Be³⁺ in an anisotropic trap, m = 1, odd in z: a short moment bootstrap, with its complete proof

An electron moves at distance r from a charge 4 fixed at the origin, and at distance ρ from the z axis. A harmonic trap centred on the origin has frequency 0.15 along z and 0.5 across. E is the lowest level with angular momentum 1 about the z axis that is odd in z. In atomic units
  H = −∇²/2 + V, with V = −4/r + ρ²/8 + 9z²/800.
A large variational calculation gives a computed E, which guides the searches but is not used in the proofs. The task is to bound E from both sides without a basis set, by a proof that can be checked by hand.

The configurations are 0 ≤ ρ ≤ r, and V = −4/r + 9r²/800 + 91ρ²/800. The lowest state is unique and has no nodes beyond those that its symmetry forces, so it is χ times a function of r and ρ, where χ = (x + iy)z. As ∇²χ = 0, ∇²(χf) = χΔf, where Δf = ∇²f + 2∇χ·∇f/χ. Then
  |∇r|² = 1, |∇ρ|² = 1, ∇r·∇ρ = ρ/r, Δr = 6/r, Δρ = 3/ρ.

Let ψ be the lowest state, ⟨X⟩ the mean of X with weight |ψ|², and g = ∇ ln(ψ/χ). For any function f, ⟨f(H − E)⟩ = 0, which after integrating by parts reads
  ⟨f|g|²/2 + f(V − E) − Δf/4⟩ = 0.
For any vector field Y, integrating by parts gives
  ⟨Y·g + div Y/2⟩ = 0,
where div includes the weight |χ|², so that div(h∇v) = ∇h·∇v + hΔv. Here Y and ∇f must stay bounded near the charges, have no jumps, and grow at most like a power, so that no boundary term is left. The bootstrap keeps a few of these identities, forgets that they come from a wave function, and allows any probability distribution of the configuration and of g that satisfies them. The bound is the lowest energy of any allowed distribution. An identity that this distribution already satisfies can't improve it alone. One that it violates may not either, if other distributions tie with it. To prove a bound, add the identities with multipliers, so that f and Y become sums, and κ multiplies the virial theorem, ⟨|g|²/2 − V′/2⟩ = 0, where V′ is the derivative of V with respect to a dilation, which multiplies each term by its degree in length. Completing the square in g gives
  ⟨f(V − E) − κV′/2 − Δf/4 + div Y/2 − |Y|²/(2(f + κ))⟩ ≤ 0, provided that f ≥ 0 and f + κ ≥ 0.
So if the function in these brackets is nowhere negative with E₀ in place of E, then (E − E₀)⟨f⟩ ≥ 0, and E ≥ E₀. “Proved” means that this was verified rigorously for all configurations by Bernstein subdivision. Proved bounds are rounded outwards. Limits are for ε → 0⁺, and a vanishing probability can still add to a mean that is large there. The distributions are rounded, so they meet even the kept identities only to within about 3% of their terms.

Each round scans a list of 11 simple identities for single additions, taking each f with its matching Y. It also looks for groups, by adding all the identities up to some degree and, if they gain, dropping the least useful in turn. It sets aside additions that gain too little, are numerically doubtful, or would bring more than 6 new identities or 12 in all. Of the rest it keeps the one with the largest estimate of ln(old gap/new gap)/(n + 1), even if another has a better bound. Here n is the number of identities added, and the gap is to the computed E. Any other additions shown are picked afterwards, and only if their bounds are worse and don't nearly tie. The tests on the distributions also come afterwards, and play no part in the choice.

Start with (1) and (2):
  (1) f = 1: ⟨|g|²⟩/2 − 4⟨1/r⟩ + 9⟨r²⟩/800 + 91⟨ρ²⟩/800 − E = 0.
  (2) Y = ∇r: ⟨∇r·g⟩ + 3⟨1/r⟩ = 0.
With f = 1 and Y = 1.4∇r, E ≥ −0.84 is proved.
The allowed distribution with the lowest energy is about this one (computed), which no wave function has:
  probability 1 at r = 2.13, ρ = 0 (along the axis), with g = −1.4∇r

Round 1. Some of the candidate identities, tested on this distribution with E = −0.84:
  (3) Y = ρ∇ρ: ⟨ρ∇ρ·g⟩ + 2 = 0.
    Here the left side is 0 + 2.00 ≈ 2.00.
  (4) The virial theorem, from ⟨[H, G]⟩ = 0 for the generator G of dilations: ⟨|g|²⟩/2 − 2⟨1/r⟩ − 9⟨r²⟩/800 − 91⟨ρ²⟩/800 = 0.
    Here the left side is 0.980 − 0.939 − 0.051 + 0 ≈ −0.010.
  (5) f = r: ⟨r|g|²⟩/2 − 3⟨1/r⟩/2 − 4 + 9⟨r³⟩/800 + 91⟨rρ²⟩/800 − E⟨r⟩ = 0.
    Here the left side is 2.09 − 0.70 − 4.00 + 0.11 + 0 + 1.79 ≈ −0.71.
  (6) Y = r∇r: ⟨r∇r·g⟩ + 7/2 = 0.
    Here the left side is −2.98 + 3.50 ≈ 0.52.
Adding identities to those kept so far would give (computed):
  (3): E ≥ −0.58
  (4): no gain (meaning under about 1% of what is left to gain)
  (5) and (6): E ≥ −0.82
  (6): E ≥ −0.82
Keep (3). With f = 1 and Y = 1.49∇r + 0.14ρ∇ρ, E ≥ −0.576 is proved.
The allowed distribution with the lowest energy is about this one (computed), which no wave function has:
  probability 0.72 at r = 1.62, ρ = 1.62 (perpendicular to the axis), with g = −1.49∇r − 0.23∇ρ
  probability 0.28 at r = 2.7, ρ = 0 (along the axis), with g = −1.49∇r

Round 2. Some of the candidate identities, tested on this distribution with E = −0.576:
  (7) f = ρ²: ⟨ρ²|g|²⟩/2 − 2 − 4⟨ρ²/r⟩ + 9⟨r²ρ²⟩/800 + 91⟨ρ⁴⟩/800 − E⟨ρ²⟩ = 0.
    Here the left side is 2.80 − 2.00 − 4.67 + 0.06 + 0.56 + 1.09 ≈ −2.16.
  (8) Y = ρ²∇r: ⟨ρ²∇r·g⟩ + 4⟨ρ²/r⟩ = 0.
    Here the left side is −3.25 + 4.67 ≈ 1.42.
  (5) as above.
    Here the left side is 2.56 − 0.82 − 4.00 + 0.10 + 0.35 + 1.11 ≈ −0.70.
  (6) as above.
    Here the left side is −3.13 + 3.50 ≈ 0.37.
  (4) as above.
    Here the left side is 1.38 − 1.10 − 0.04 − 0.21 ≈ 0.03.
Adding identities to those kept so far would give (computed):
  (7) and (8): E ≥ −0.512
  (5) and (6): E ≥ −0.561
  (4): no gain
Keep (7) and (8). Leaving one of them out would give, for example (computed):
  (7) alone: no gain
With none left out, the optimum is near f = 1 + 0.0625ρ² and Y = (1.36 + 0.164ρ²)∇r + 0.229ρ∇ρ.
The search goes on, and adds identities in three more rounds. A short proof is then sought for each round in turn, from the last back, and this is the latest round that gives one. The best bound proved along the way, by Bernstein subdivision, is E ≥ −0.48714, with f = 1 + 0.137r + 0.003473ρ², Y = (1.44671 + 0.2702r + 0.01r² + 0.01136ρ²)∇r + (0.04712ρ + 0.073rρ)∇ρ and κ = 0.066.

No short proof is found for E₀ = −0.515 or −0.52, so settle for E₀ = −0.53. Try larger and larger scales for the multipliers, rounding them to whole numbers one at a time and optimizing the rest again. The shortest proof found has f = 23 + ρ² and Y = (31 + 3ρ²)∇r + 5ρ∇ρ. Then
  Δf = 8
  div Y = 186/r + 20 + 24ρ²/r
  |Y|² = (31 + 3ρ²)² + 10ρ²(31 + 3ρ²)/r + 25ρ²
  U = f(V − E₀) − Δf/4 + div Y/2 = 1/r + 20.19 + 8ρ²/r + 0.25875r² + 3.14625ρ² + 0.01125r²ρ² + 0.11375ρ⁴
No term of f is negative, so it remains to show that 2fU ≥ |Y|². Multiply by D = 400r, which is positive:
  2DU = 800 + 16152r + 6400ρ² + 207r³ + 2517rρ² + 9r³ρ² + 91rρ⁴
  D|Y|² = 384400r + 124000ρ² + 84400rρ² + 12000ρ⁴ + 3600rρ⁴
  N = D(2fU − |Y|²) = 18400 − 12904r + 24000ρ² + 4761r³ − 10357rρ² − 5600ρ⁴ + 414r³ρ² + 1010rρ⁴ + 9r³ρ⁴ + 91rρ⁶
Put r = ρ + v, with ρ ≥ 0 and v ≥ 0. Then
  N = 18400 − 12904ρ − 12904v + 24000ρ² − 5596ρ³ + 3926ρ²v + 14283ρv² + 4761v³ − 5600ρ⁴ + 1424ρ⁵ + 2252ρ⁴v + 1242ρ³v² + 414ρ²v³ + 100ρ⁷ + 118ρ⁶v + 27ρ⁵v² + 9ρ⁴v³
Rounding each coefficient down gives N ≥ Q, where
  Q = 18000 − 13000ρ − 13000v + 24000ρ² − 5600ρ³ + 3900ρ²v + 14000ρv² + 4700v³ − 5600ρ⁴ + 1400ρ⁵ + 2200ρ⁴v + 1200ρ³v² + 410ρ²v³ + 100ρ⁷ + 110ρ⁶v + 27ρ⁵v² + 9ρ⁴v³
    = 250(1 − v)²(35 + 18v) + 200(5 − 7ρ + 2ρ²)² + 50(2 − ρ)²(21 + 13ρ³ + 2ρ⁵) + 300ρ²(5 − ρ²)² + 25ρ(13 + 4ρ)(4 − ρ²)² + 50 + 50ρ² + 250v² + 3900ρ²v + 14000ρv² + 200v³ + 25ρ⁵ + 2200ρ⁴v + 1200ρ³v² + 410ρ²v³ + 110ρ⁶v + 27ρ⁵v² + 9ρ⁴v³
In the final forms, every term is a product of squares and of factors that are nonnegative in the allowed ranges, so N ≥ 0 everywhere, and E ≥ −0.53.

For an upper bound, try ψ = χP exp(−S), with S = αr and P a polynomial. With the parameters optimized (computed), a constant polynomial gives −0.4536.
For one more term in it, eight candidates are tried. The best, and a few of those that do clearly worse, would give:
  r²: −0.4708
  r³: −0.4657
  ρ²: −0.4798
  ρ⁴: −0.4677
Keep ρ².
The other seven are tried for the next term, and are listed in the same way:
  r⁴: −0.4800
  r: −0.4837
  rρ²: −0.4809
Keep r.

Take S = 2r and P = 3 − ρ² + 5r. By the variational principle E ≤ ⟨WP² + |∇P|²/2⟩/⟨P²⟩, where ⟨X⟩ is now the mean of X with weight |χ|² exp(−2S). Here
  W = V + ΔS/2 − |∇S|²/2 = 2/r − 2 + 9r²/800 + 91ρ²/800
  P² = 9 + 30r + 25r² − 6ρ² − 10rρ² + ρ⁴
  |∇P|²/2 = 25/2 − 10ρ²/r + 2ρ²
Averaged over directions with weight |χ|², ρ² → 4r²/7, ρ⁴ → 8r⁴/21 and ρ⁶ → 64r⁶/231. The radial integral has the weight r⁶, with r from 0 to ∞. Every integrand is then a polynomial times an exponential, and ∫rⁿ exp(−kr) = n!/kⁿ⁺¹.
With the exact means, ⟨P²⟩ = 199/2 and ⟨WP² + |∇P|²/2⟩ ≈ −48.059, which proves E ≤ −0.4830.

Together, −0.53 ≤ E ≤ −0.4830, a window of 0.047.